Ten impenetrable particles of unequal masses

Point particles of masses 4, 3, 3, 4, 4, 6, 3, 3, 4 and 4 keep that order in a hard box of length 1. H = −Σ(1/mᵢ)∂ᵢ², and ψ vanishes at every contact, so this is a billiard in a 10-simplex. Bound its ground energy E, in units of π².

Bounds are rounded outwards (lower ones down, upper ones up). Percentages come from the printed bounds.

Equal masses m are free fermions with E = 385/m, and adding mass lowers E, so 385/6 ≤ E ≤ 385/3.

Let s₀, …, s₁₀ be the gaps. Their product φ is positive, and its local energy Hφ/φ, whose minimum is a lower bound (Barta), is 1/(2s₀s₁) + 2/(3s₁s₂) + 2/(3s₂s₃) + 1/(2s₃s₄) + 1/(2s₄s₅) + 1/(3s₅s₆) + 2/(3s₆s₇) + 2/(3s₇s₈) + 1/(2s₈s₉) + 1/(2s₉s₁₀). Apply AM–GM with the weights (8, 6, 7, 6, 6, 4, 7, 7, 5, 8)/64. The resulting monomial is least at s = (8, 14, 13, 13, 12, 10, 11, 14, 12, 13, 8)/128, so π²E ≥ 8×64³/(8¹⁶·10¹⁰·11¹¹·12²⁴·13³⁹·14²⁸·18⁶·20⁵·21²¹·24¹⁶·32¹⁶)^(1/64), or E ≥ 64.10.

Dropping the kinetic energy of every (k + 1)-th particle turns it into a wall that may stand anywhere. A block between walls costs e/length², and by Hölder the blocks together cost at least (Σ∛e)³. Unequal blocks are triangles and tetrahedra, certified by finite elements. Their e and all cube roots are rounded down.

k | frozen particles | blocks' masses and e | cost
1 | 1, 3, 5, 7, 9 | (3) 1/3; (4) 1/4; (6) 1/6; (3) 1/3; (4) 1/4 | (0.693 + 0.629 + 0.550 + 0.693 + 0.629)³ ≥ 32.58
1 | 2, 4, 6, 8, 10 | (4) 1/4; (3) 1/3; (4) 1/4; (3) 1/3; (4) 1/4 | (0.629 + 0.693 + 0.629 + 0.693 + 0.629)³ ≥ 35.06
2 | 1, 4, 7, 10 | (3, 3) 5/3; (4, 6) 1.031; (3, 4) 1.450 | (1.185 + 1.010 + 1.131)³ ≥ 36.79
2 | 2, 5, 8 | (4) 1/4; (3, 4) 1.450; (6, 3) 1.214; (4, 4) 5/4 | (0.629 + 1.131 + 1.066 + 1.077)³ ≥ 59.45
2 | 3, 6, 9 | (4, 3) 1.450; (4, 4) 5/4; (3, 3) 5/3; (4) 1/4 | (1.131 + 1.077 + 1.185 + 0.629)³ ≥ 65.06
3 | 1, 5, 9 | (3, 3, 4) 4.237; (6, 3, 3) 3.752; (4) 1/4 | (1.618 + 1.553 + 0.629)³ ≥ 54.87
3 | 2, 6, 10 | (4) 1/4; (3, 4, 4) 3.888; (3, 3, 4) 4.237 | (0.629 + 1.572 + 1.618)³ ≥ 55.69
3 | 3, 7 | (4, 3) 1.450; (4, 4, 6) 3.062; (3, 4, 4) 3.888 | (1.131 + 1.452 + 1.572)³ ≥ 71.73
3 | 4, 8 | (4, 3, 3) 4.237; (4, 6, 3) 3.506; (4, 4) 5/4 | (1.618 + 1.519 + 1.077)³ ≥ 74.83

Each particle moves in k of its k + 1 rows, so E ≥ 32.58 + 35.06 ≥ 67.64, E ≥ (36.79 + 59.45 + 65.06)/2 ≥ 80.65 and E ≥ (54.87 + 55.69 + 71.73 + 74.83)/3 ≥ 85.70. From above, try Πsᵃ, with a power a for each gap.

gap | adjacent Σ1/m | a | Σ(1/m)/(2a − 1) | mean s
s₀ | 1/4 | 5/4 | 1/6 | 3.5/44 = 0.080
s₁ | 1/4 + 1/3 = 7/12 | 3/2 | 7/24 | 4/44 = 0.091
s₂ | 1/3 + 1/3 = 2/3 | 7/4 | 4/15 | 4.5/44 = 0.102
s₃ | 1/3 + 1/4 = 7/12 | 3/2 | 7/24 | 4/44 = 0.091
s₄ | 1/4 + 1/4 = 1/2 | 3/2 | 1/4 | 4/44 = 0.091
s₅ | 1/4 + 1/6 = 5/12 | 3/2 | 5/24 | 4/44 = 0.091
s₆ | 1/6 + 1/3 = 1/2 | 3/2 | 1/4 | 4/44 = 0.091
s₇ | 1/3 + 1/3 = 2/3 | 7/4 | 4/15 | 4.5/44 = 0.102
s₈ | 1/3 + 1/4 = 7/12 | 3/2 | 7/24 | 4/44 = 0.091
s₉ | 1/4 + 1/4 = 1/2 | 3/2 | 1/4 | 4/44 = 0.091
s₁₀ | 1/4 | 5/4 | 1/6 | 3.5/44 = 0.080

With Σ(2a + 1) = 44 and the fourth column's sum, Dirichlet's integral gives π²E ≤ 43×42×(27/10)/4. A polynomial factor improves on it:

degree | terms | E ≤ | excess over 85.70 | time
0 | 1 | 123.6 | 44% | 8 ms
1 | 11 | 122.6 | 43% | 9 ms
2 | 66 | 114.2 | 33% | 20 ms
3 | 286 | 112.0 | 31% | 0.2 s

So 85.70 ≤ E ≤ 112.0, where the lower bound is that of k = 3. The last trial state has the mean gaps (0.073, 0.096, 0.102, 0.096, 0.092, 0.087, 0.092, 0.102, 0.096, 0.091, 0.073).